The one-dimensional exponential model of H₃

Three electrons on a continuous line repel by w(r) = exp(−r/3), in atomic units. Fixed nuclei of charges 1, 1 and 1 at x = −4, 0 and 4 attract each with v(x) = −exp(−|x + 4|/3) − exp(−|x|/3) − exp(−|x − 4|/3). E is the lowest doublet. Nuclear repulsion is not included.

Bounds, including those on v, orbital energies and Onsager's cost, are rounded outwards (lower ones down, upper ones up). Gaps and the percentage recovered come from the printed numbers.

Cutting the line at ±13 with Neumann conditions can only lower E, and v ≥ −0.067 outside. With one, two or three electrons out there, their repulsion dropped and the rest bounded as below, the energy is at least −2.088 − 0.067 = −2.155, −1.246 − 2 × 0.067 = −1.380 or −3 × 0.067 = −0.201. So a lower bound for |x| < 13 holds on the whole line, up to −2.155.

At the nuclei, v(0) = −exp(−4/3) − 1 − exp(−4/3) = −1.527 and v(4) = −exp(−8/3) − exp(−4/3) − 1 = −1.333. Inside the cuts, orbitals 1 to 5 have energies of at least −1.246, −1.071, −0.960, −0.710, −0.508. Dropping w gives E ≥ −2 × 1.246 − 1.071 = −3.563.

Onsager: w is positive definite, so the three electrons with countercharges 0.8, 0.9 and 0.8 at −4, 0 and 4 have energy ≥ 0, self-terms included. In place of their repulsion, v becomes −0.2 exp(−|x + 4|/3) − 0.1 exp(−|x|/3) − 0.2 exp(−|x − 4|/3), at a cost of ½(3 + 0.8² + 0.9² + 0.8²)w(0) + 1.44w(4) + 0.64w(8) ≤ 2.970. The new levels inside the cuts give E ≥ −2 × 0.174 − 0.124 − 2.970 = −3.442, recovering 13% of w's effect (about 0.952).

A preliminary trial state gives E ≤ −2.61. Bazley's inequality w ≥ P[P(w + c)⁻¹P]⁻¹P − c holds for any projection P and shift c > 0. If P keeps the orbital products with energy under the cutoff −2.61 + 3c, all others stay at or above −2.61, and a finite matrix gives the bound. Projected singly, the pairs in the orbitals (1,1,2), even or odd under exchange, would trade means for harmonic means:
pair | number | ⟨w⟩ | 1/⟨1/(w + 0.05)⟩ − 0.05
(1,1) even | 1 | 0.599 | 0.491
(1,2) odd | 1.5 | 0.404 − 0.102 ≈ 0.302 | 0.236
(1,2) even | 0.5 | 0.404 + 0.102 ≈ 0.506 | 0.399
First order is about −3.563 + 0.599 + 1.5 × 0.302 + 0.5 × 0.506 ≈ −2.258. The cutoff −2.46 keeps 41 doublets and gives −2.613. The best trial state's main configurations in the first eight orbitals have these uncertified weights.
orbitals | energy | in that matrix's lowest state | in the best trial state
(1,2,3) | −1.246 − 1.071 − 0.960 = −3.277 | 0.4295 | 0.4325
(1,1,2) | −2 × 1.246 − 1.071 = −3.563 | 0.3548 | 0.3557
(1,1,4) | −2 × 1.246 − 0.710 = −3.202 | 0.0715 | 0.0721
(1,3,4) | −1.246 − 0.960 − 0.710 = −2.916 | 0.0726 | 0.0700
(1,2,5) | −1.246 − 1.071 − 0.508 = −2.825 | 0.0281 | 0.0273
(2,3,3) | −1.071 − 2 × 0.960 = −2.991 | 0.0218 | 0.0201
(3,3,4) | −2 × 0.960 − 0.710 = −2.630 | 0.0059 | 0.0062
all others | – | 0.0158 | 0.0161

Rayleigh–Ritz with walls at ±13 gives upper bounds, and gaps are relative to w's effect, 0.952.
c | cutoff | Neumann states | lower | upper | gap | time
0.05 | −2.46 | 41 | −2.6123 | −2.6104 | 0.20% | 30 ms
0.2 | −2.01 | 101 | −2.61122 | −2.61070 | 0.055% | 40 ms
0.5 | −1.11 | 356 | −2.61098 | −2.61077 | 0.022% | 90 ms
1 | 0.39 | 1201 | −2.610895 | −2.610809 | 0.0090% | 0.75 s
At the fixed cutoff −1.11, c = 0.025 gives −2.61115, c = 0.25 gives −2.61104, c = 0.5 gives −2.61098 and c = 0.55 gives only the omitted states' −1.11 − 3 × 0.55 = −2.76. Altogether −2.610895 ≤ E ≤ −2.610809.

Moving the three nuclei gives:
spacings | nuclear repulsion | that plus E
3, 3 | 2w(3) + w(6) = 0.8711 | [−2.04820, −2.04778]
3.5, 3.5 | 2w(3.5) + w(7) = 0.7198 | [−2.02969, −2.02943]
4, 4 | 2w(4) + w(8) = 0.5966777 | [−2.014218, −2.014131]
4.5, 4.5 | 2w(4.5) + w(9) = 0.4960 | [−2.00385, −2.00374]
5.5, 5.5 | 2w(5.5) + w(11) = 0.3453 | [−1.99447, −1.99444]
The total rises at each step outwards.